Weighted Anderson clusters for the spin-1 Heisenberg comb

Each cell n ∈ ℤ has spins aₙ and bₙ of length 1 (ħ = 1), and

H = Σₙ [aₙ·aₙ₊₁ + 2 aₙ·bₙ].

Bound the ground-state energy per cell, e, by sharing each coupling among its copies in a finite cluster, equally and then optimally.

Gaps and percentage ranges come from the printed, rounded bounds, and the ranges are rounded outwards (lower ends down, upper ends up).

If the translates of K add up to H, then e is at least K's lowest level. All bounds are verified and rounded outwards. On the consecutive sites a₁, b₁, a₂, equal shares give

K = a₁·a₂ + 2 a₁·b₁.

For total spin 1, with a₁ + b₁ of length 0, 1 or 2, the matrix is [[−4, −2√3/3, 0], [−2√3/3, −5/2, −√15/6], [0, −√15/6, 1/2]]. The sectors of K begin at −3 for total spin 0 (1 multiplet), −2 − √7 ≈ −4.646 for 1 (3), −√3 ≈ −1.732 for 2 (2) and 3 for 3 (1). So e ≥ −4.646.

On the consecutive sites a₁, b₁, a₂, b₂, a₃ (written a₁…a₃), equal shares give

K = (1/2) (a₁·a₂ + a₂·a₃) + a₁·b₁ + a₂·b₂.

The lowest sectors of K begin at −3.736 for total spin 0 (6 multiplets), −4.5023 for 1 (15), −3.724 for 2 (15) and −2.152 for 3 (10). So e ≥ −4.503.

The lowest multiplet has ⟨a₁·a₂⟩ = −0.70 and ⟨a₂·a₃⟩ = −1.13; ⟨a₁·b₁⟩ = −1.90 and ⟨a₂·b₂⟩ = −1.69. To first order, moving part of a positive coupling to a copy with a higher mean raises the level. Optimizing and rounding gives

K = 0.5 a₁·a₂ + 0.5 a₂·a₃ + 0.25 a₁·b₁ + 1.75 a₂·b₂.

The lowest sectors of K begin at −3.942 for total spin 0, −4.428 for 1, −4.212 for 2 and −3.779 for 3. So e ≥ −4.428. This cluster's −4.424 in the table below uses the shares before rounding.

Matrix-product states of bond dimension χ give e ≤ −3.970 (χ = 2), −4.329 (χ = 4), −4.343 (χ = 8) and −4.345 (χ = 16 to 48). For 8 of the 13 clusters tried, picked by their results, the table has the lower bound with equal shares, that level's total spin, and the bound with optimized shares. A gap is the distance to −4.345 as a fraction of |e| ≈ 4.345.

cluster | spins | states | equal shares | total spin | gap | optimized | gap | time
a₁b₁a₂ | 3 | 27 | −4.646 | 1 | 6.9% | −4.646 | 6.9% | 0.01 s
a₁…b₂ | 4 | 81 | −4.646 | 0 | 6.9% | −4.646 | 6.9% | 0.01 s
a₁…a₃ | 5 | 243 | −4.503 | 1 | 3.6% | −4.424 | 1.8% | 0.04 s
a₁…b₃ | 6 | 729 | −4.500 | 0 | 3.6% | −4.424 | 1.8% | 0.09 s
a₁…a₄ | 7 | 2187 | −4.453 | 1 | 2.5% | −4.382 | 0.85% | 0.1 s
a₁…b₄ | 8 | 6561 | −4.451 | 0 | 2.4% | −4.382 | 0.85% | 0.4 s
a₁…a₅ | 9 | 19683 | −4.426 | 1 | 1.9% | −4.363 | 0.41% | 1 s
b₁…b₅ | 9 | 19683 | −4.451 | 1 | 2.4% | −4.382 | 0.85% | 1 s

So −4.363 ≤ e ≤ −4.345. The lower bound comes from the row a₁…a₅, whose shares are listed below. Optimized, a₁…a₃ already beats the −4.426 of nine spins with equal shares. The cluster b₁…b₅, which cuts a₁·a₂, a₁·b₁ on the left and a₅·a₆ on the right, leaves an optimized gap of 0.037, which is 2.1 times the 0.018 of a₁…a₅, which cuts a₀·a₁ on the left and a₅·a₆, a₅·b₅ on the right. On a₁…a₄ optimizing gains 0.071. With the rest kept equal, reweighting aₙ·aₙ₊₁ alone recovers 48% of the unrounded gain; aₙ·bₙ alone, 62% (separate gains need not add up).

On a₁…a₅, the rounded shares below, listed from left to right, prove e ≥ −4.363. At the optimum, some state of the lowest level gives all copies of a term one mean. The means are uncertified.

term | copies' means at equal shares | new shares | common mean at the optimum | trial state
aₙ·aₙ₊₁ | −0.68, −0.68, −0.70, −1.14 | 0.15, 0.37, 0.35, 0.13 | −0.727 | −0.672
aₙ·bₙ | −1.91, −1.83, −1.82, −1.69 | 0.04, 0.59, 0.85, 0.52 | −1.818 | −1.837

The classical energy is −3, so fluctuations deepen it by 44.8 to 45.5%. Linear spin-wave theory gives −4.0746, above [−4.363, −4.345].

With coupling J on aₙ·bₙ, the cluster a₁…a₃ has these rounded best shares. The upper bounds use χ ≤ 16.

J | equal-share bound | shares of aₙ·aₙ₊₁ | aₙ·bₙ | e ≥ | e ≤
0.5 | −2.067 | 0.5, 0.5 | 0, 0.5 | −2 | −1.890
1 | −2.801 | 0.5, 0.5 | 0.1, 0.9 | −2.732 | −2.614
3 | −6.351 | 0.5, 0.5 | 0.5, 2.5 | −6.280 | −6.232
4 | −8.265 | 0.5, 0.5 | 0.5, 3.5 | −8.203 | −8.173